A lower bound on the ¹D energy of Tc³⁵⁺ from three moments of the distance between electrons

In Tc³⁵⁺, N = 8 electrons move around a fixed nucleus of charge Z = 43. In atomic units their nonrelativistic Hamiltonian is H = Σ h_i + Σ 1/r_ij, with h = −½∇² − Z/r and the second sum over the 28 pairs. We bound E, the lowest energy with total spin S = 0, orbital angular momentum L = 2 and even parity, in the continuum and not just in a basis set. H conserves those and the z components of S and L, so we fix them all. States and levels of H always mean those of this sector. Working is shown rounded, but the final bounds have been verified in interval arithmetic from the exact integrals. Bounds on E are rounded outwards, and the windows between them come from the printed numbers. Some other working uses unrounded values, so its last digits may not match, and a number printed as zero may only be small.

Shells and pairs
The levels of h are −Z²/2n², which is −924.5 for the K shell (1s) and −231.125 for the L shell (2s and 2p). Call everything orthogonal to them external, or X. There h ≥ −Z²/18 = −102.7. The lowest occupation of the shells is K²L⁶, with a one-electron energy of −(7/4)Z² = −3235.75. Its only ¹D term comes from the configuration 1s² 2s² 2p⁴.

The mean of any function of r₁₂ in a pair state is a combination of the direct and exchange radial integrals F^k and G^k of its k-th Legendre component. For Z = 1 these are:
integral | r₁₂ | 1/r₁₂ | 1/r₁₂²
F⁰(1s,1s) | 35/16 | 5/8 | 2/3
F⁰(1s,2s) | 1007/162 | 17/81 | 0.09007
G⁰(1s,2s) | −896/19683 | 16/729 | 512/10935
F⁰(1s,2p) | 2549/486 | 59/243 | 0.08833
G¹(1s,2p) | −896/2187 | 112/2187 | 256/3645
F⁰(2s,2s) | 2167/256 | 77/512 | 4/105
F⁰(2s,2p) | 2001/256 | 83/512 | 17/420
G¹(2s,2p) | −837/256 | 45/512 | 3/56
F⁰(2p,2p) | 1815/256 | 93/512 | 11/210
F²(2p,2p) | −165/256 | 45/512 | 2/21

They scale as 1/Z, Z and Z². Here are the pair states at Z = 43, with the mean number of pairs that the ¹D term has in each.
pair | number | integrals | ⟨r₁₂⟩ | ⟨1/r₁₂⟩ | ⟨1/r₁₂²⟩
1s² ¹S | 1 | F⁰ | 0.05087 | 26.88 | 1233
1s2s ¹S | 1 | F⁰ + G⁰ | 0.1435 | 9.968 | 253.1
1s2s ³S | 3 | F⁰ − G⁰ | 0.1456 | 8.081 | 79.96
1s2p ¹P° | 2 | F⁰ + (1/3)G¹ | 0.1188 | 11.17 | 206.6
1s2p ³P° | 6 | F⁰ − (1/3)G¹ | 0.1251 | 9.706 | 120.0
2s² ¹S | 1 | F⁰ | 0.1969 | 6.467 | 70.44
2s2p ¹P° | 2 | F⁰ + (1/3)G¹ | 0.1564 | 8.230 | 107.9
2s2p ³P° | 6 | F⁰ − (1/3)G¹ | 0.2071 | 5.711 | 41.82
2p² ¹S | 1/3 | F⁰ + (2/5)F² | 0.1589 | 9.322 | 167.3
2p² ³P | 3 | F⁰ − (1/5)F² | 0.1679 | 7.055 | 61.63
2p² ¹D | 8/3 | F⁰ + (1/25)F² | 0.1643 | 7.962 | 103.9
The pairs 2s² ¹S and 2p² ¹S have the same symmetry. The element between them, −G¹(2s,2p)/√3, is 0.04390 for r₁₂ and −2.182 for 1/r₁₂.

The upper bound
Summed over the pairs, the repulsion is 26.88 + 9.968 + 3·8.081 + 2·11.17 + 6·9.706 + 6.467 + 2·8.230 + 6·5.711 + (1/3)·9.322 + 3·7.055 + (8/3)·7.962 = 244.4, so the hydrogenic state has the energy −2991.4. With Z − q in place of Z in its orbitals, it has −(7/4)(Z² − q²) + 5.683(Z − q). That is least at q = 1.62, and gives E ≤ −2995.9. Hydrogenic orbitals with the separate charges 42.6 for 1s, 41.1 for 2s and 39.7 for 2p, made orthogonal in order of n, give E ≤ −2998.5.

A first lower bound
Bazley's inequality says that 1/r₁₂ ≥ Π(Π r₁₂ Π)⁻¹Π for any projector Π on pair states. For each pair we may choose Π according to where the other electrons are, since that commutes with everything that acts on the pair. Take Π to project on the KK, KL or LL pair states, whichever makes the number of K electrons 2. The resulting Hamiltonian conserves the occupation of the shells. With two K electrons, each pair within the K and L shells keeps a repulsion of 1/⟨r₁₂⟩. The exception is 2s² ¹S with 2p² ¹S, whose 2 × 2 matrix has to be inverted. That gives them 5.413 and 6.707, with −1.496 between them. All other pairs keep nothing.

In K²L⁶ the repulsion kept is 19.66 + 6.969 + 3·6.867 + 2·8.418 + 6·7.990 + 5.413 + 2·6.393 + 6·4.828 + (1/3)·6.707 + 3·5.957 + (8/3)·6.087 = 195.5, which gives an energy of −3040.2. In K²L⁵X, the K and L electrons must have spin 1/2. Of such terms, 1s² 2s² 2p³ ²D° keeps the least repulsion, 19.66 + 6.969 + 3·6.867 + (3/2)·8.418 + (9/2)·7.990 + 5.413 + (3/2)·6.393 + (9/2)·4.828 + (3/2)·5.957 + (3/2)·6.087 = 150.6. In the same way, each other occupation that occurs in the sector has a floor under its energy.
occupation | one-electron energy ≥ | lowest term | repulsion kept | floor
K²L⁵X | −3107.3 | 1s² 2s² 2p³ ²D° | 150.6 | −2956.7
K²L⁴X² | −2978.9 | 1s² 2s² 2p² with 1s² 2p⁴ ³P | 111.8 | −2867.2
KL⁶X | −2414.0 | – | 0 | −2414.0
KL⁵X² | −2285.6 | – | 0 | −2285.6
L⁷X | −1720.6 | – | 0 | −1720.6
L⁶X² | −1592.2 | – | 0 | −1592.2
Of the remaining occupations that symmetry doesn't rule out, K²L³X³ has the lowest floor, −2771.5.
Every floor is higher, so E ≥ −3040.3.

Spending the spare energy
The other occupations have energy to spare, and we can trade it for more repulsion in the lowest one. Write V = 1/r₁₂, W = Π(Π r₁₂ Π)⁻¹Π and Q = 1 − Π. Bazley's inequality loses Δ = ΠVΠ − W. For any operator Y, expanding (1 − r₁₂Y)†V(1 − r₁₂Y) ≥ 0 gives V ≥ Y + Y† − Y†r₁₂Y. With Y = (1 − τ)W + τVΠ, that is V ≥ ΠVΠ − (1 − τ)²Δ + τ(QVΠ + ΠVQ). The last term takes the pair out of Π, and we remove it by completing a square with any κ > 0:
V ≥ ΠVΠ − (1 − τ)²Δ − τ²σ²/κ − κQ, where σ² = ΠV²Π − (ΠVΠ)².
The best τ is Δκ/(Δκ + σ²), which recovers τΔ. In return, a pair that is outside Π now attracts with strength κ. We use this only where the other electrons' shells are those of K²L⁶ less a pair in Π, with its own κ and τ for KK, KL and LL pairs, and keep Bazley's inequality elsewhere.

For example, 1s2p ³P° has Δ = 9.706 − 1/0.1251 = 1.72 and σ² = 120.0 − 9.706² = 25.8. For small κ a class of pairs recovers about κΔ²/σ². Summed over the pairs:
pairs | Δ | σ² | Δ²/σ²
KK | 7.22 | 510 | 0.10
KL | 22.4 | 516 | 0.98
LL | 19.2 | 328 | 1.1

Each other occupation pays for every pair whose removal leaves the same shells as removing a pair from K²L⁶. Its spare energy, the height of its floor above −3040.2, has to cover both that payment and the gain in the bound.
occupation | spare energy | payment
K²L⁵X | 83.5 | 2κ_KL + 5κ_LL
K²L⁴X² | 173.1 | κ_LL
KL⁶X | 626.3 | κ_KK + 6κ_KL
KL⁵X² | 754.7 | κ_KL
L⁷X | 1320 | 7κ_KK
L⁶X² | 1448 | κ_KK

The occupation with the least to spare for each payment is K²L⁵X. A unit of its spare energy buys at first 0.98/2 = 0.49 from KL pairs or 1.1/5 = 0.22 from LL pairs. It pays nothing for KK pairs, so only the other occupations limit κ_KK. We optimize the prices in several forms, to two digits, and note which occupation has the least left over.
form | κ_KK | κ_KL | κ_LL | least left over | gain
all equal | 9.8 | 9.8 | 9.8 | K²L⁵X | 14.6
only KK pairs | 180 | 0 | 0 | L⁷X | 5.2
only KK and KL pairs | 180 | 32 | 0 | K²L⁵X | 18.2
only KK and LL pairs | 180 | 0 | 14 | K²L⁵X | 13.5
all free | 180 | 20 | 4.7 | K²L⁵X | 19.8

The proof
KK pairs: σ²/κ is 510/180 = 2.84, so take τ = 0.72 ≈ 7.22/(7.22 + 2.84). The loss is 0.28²·7.22 + 0.72²·2.84 = 2.04.
KL pairs: σ²/κ is 516/20 = 25.8, so take τ = 0.47 ≈ 22.4/(22.4 + 25.8). The loss is 0.53²·22.4 + 0.47²·25.8 = 12.0.
LL pairs: σ²/κ is 328/4.7 = 69.8, so take τ = 0.22 ≈ 19.2/(19.2 + 69.8). The loss is 0.78²·19.2 + 0.22²·69.8 = 15.1.
So K²L⁶ keeps a repulsion of 244.4 − 29.1 = 215.3, for an energy of −3020.5. After paying, the lowest other floors are −2956.7 − 2·20 − 5·4.7 = −3020.2 for K²L⁵X, −1720.6 − 7·180 = −2980.6 for L⁷X and −2867.2 − 4.7 = −2871.9 for K²L⁴X².

Result
−3020.5 ≤ E ≤ −2998.5. The window of 22.0 is 9.0% of the hydrogenic state's repulsion, where Bazley's inequality alone left 41.8.